A pentagon in the magnetic field B = 2.5

The vertices are (3, 0), (5, 2), (3, 3), (1, 2) and (0, 1). Bound the lowest eigenvalue λ₁ of the continuum (−i∇ − A)², with curl A = B and hard walls.

Bounds, including that on |A|, are rounded outwards (lower ones down, upper ones up). Percentages come from the printed bounds.

The flux is 2.5×8/2π = 3.18 quanta. Take A = B(0.1x − 0.6y + 0.6, 0.4x − 0.1y − 0.9).

corner | A/B | squared
(3, 0) | (0.9, 0.3) | 0.9
(5, 2) | (−0.1, 0.9) | 0.82
(3, 3) | (−0.9, 0) | 0.81
(1, 2) | (−0.5, −0.7) | 0.74
(0, 1) | (0, −1) | 1

So |A| ≤ 1B, and by the triangle inequality no √λₙ moves faster than 1 per unit of B. If the bound so carried for level n exceeds Ritz value n − 1, Lehmann–Goerisch restores tight lower bounds below n. Each step thus spends at least one level. At B = 0, where Lehmann–Goerisch starts the chain from Liu's bound on a higher level, 2.7066 ≤ λ₁ ≤ 2.7067. Each row carries one bound to the next field, checks it against the Ritz value below it, and encloses λ₁ there.

at the old B | new B | carried bound | Ritz | λ₁
λ₂₁ ≥ 40.72 | 0.1 | (√40.72 − 0.1)² ≥ 39.45 | λ₂₀ ≤ 38.87 | 2.707 to 2.708
λ₂₀ ≥ 38.55 | 0.16 | (√38.55 − 0.06)² ≥ 37.80 | λ₁₉ ≤ 37.43 | 2.709 to 2.710
λ₁₉ ≥ 37.17 | 0.2 | (√37.17 − 0.04)² ≥ 36.68 | λ₁₈ ≤ 36.28 | 2.711 to 2.712
λ₁₈ ≥ 35.95 | 0.24 | (√35.95 − 0.04)² ≥ 35.47 | λ₁₇ ≤ 35.13 | 2.713 to 2.714
λ₁₇ ≥ 34.83 | 0.48 | (√34.83 − 0.24)² ≥ 32.05 | λ₁₆ ≤ 31.79 | 2.733 to 2.734
λ₁₆ ≥ 31.59 | 0.58 | (√31.59 − 0.1)² ≥ 30.47 | λ₁₅ ≤ 30.16 | 2.745 to 2.746
λ₁₅ ≥ 30.01 | 0.62 | (√30.01 − 0.04)² ≥ 29.57 | λ₁₄ ≤ 29.41 | 2.751 to 2.752
λ₁₄ ≥ 29.22 | 0.8 | (√29.22 − 0.18)² ≥ 27.30 | λ₁₃ ≤ 27.02 | 2.780 to 2.781
λ₁₃ ≥ 26.85 | 1 | (√26.85 − 0.2)² ≥ 24.81 | λ₁₂ ≤ 24.52 | 2.822 to 2.823
λ₁₂ ≥ 24.44 | 1.12 | (√24.44 − 0.12)² ≥ 23.26 | λ₁₁ ≤ 23.03 | 2.851 to 2.852
λ₁₁ ≥ 22.95 | 1.18 | (√22.95 − 0.06)² ≥ 22.37 | λ₁₀ ≤ 22.25 | 2.867 to 2.868
λ₁₀ ≥ 22.15 | 1.5 | (√22.15 − 0.32)² ≥ 19.24 | λ₉ ≤ 19.06 | 2.964 to 2.965
λ₉ ≥ 19.02 | 1.68 | (√19.02 − 0.18)² ≥ 17.48 | λ₈ ≤ 17.36 | 3.029 to 3.030
λ₈ ≥ 17.29 | 1.82 | (√17.29 − 0.14)² ≥ 16.14 | λ₇ ≤ 16.08 | 3.084 to 3.085
λ₇ ≥ 15.98 | 2.08 | (√15.98 − 0.26)² ≥ 13.96 | λ₆ ≤ 13.77 | 3.196 to 3.197
λ₆ ≥ 13.75 | 2.4 | (√13.75 − 0.32)² ≥ 11.47 | λ₅ ≤ 11.33 | 3.352 to 3.353
λ₅ ≥ 11.30 | 2.5 | (√11.30 − 0.1)² ≥ 10.63 | λ₄ ≤ 10.15 | 3.40576 to 3.40580

After 17 steps with 556 quintic functions (2.8 s), 3.40576 ≤ λ₁ ≤ 3.40580, a width of 0.0057% of the magnetic shift, which is about 3.40580 − 2.7066 = 0.6992. Also 5.142 ≤ λ₂ ≤ 5.143 and 7.568 ≤ λ₃ ≤ 7.569. The Landau bound λ₁ ≥ B reaches 73% of λ₁, and the diamagnetic bound, which is the field-free 2.7066, reaches 79%. Uncertified, the field-free state has the position covariance C ≈ [0.339, 0.045; 0.045, 0.193], so its shift B² det C/tr C ≈ 0.745 in the best linear gauge is 1.07 times the true one.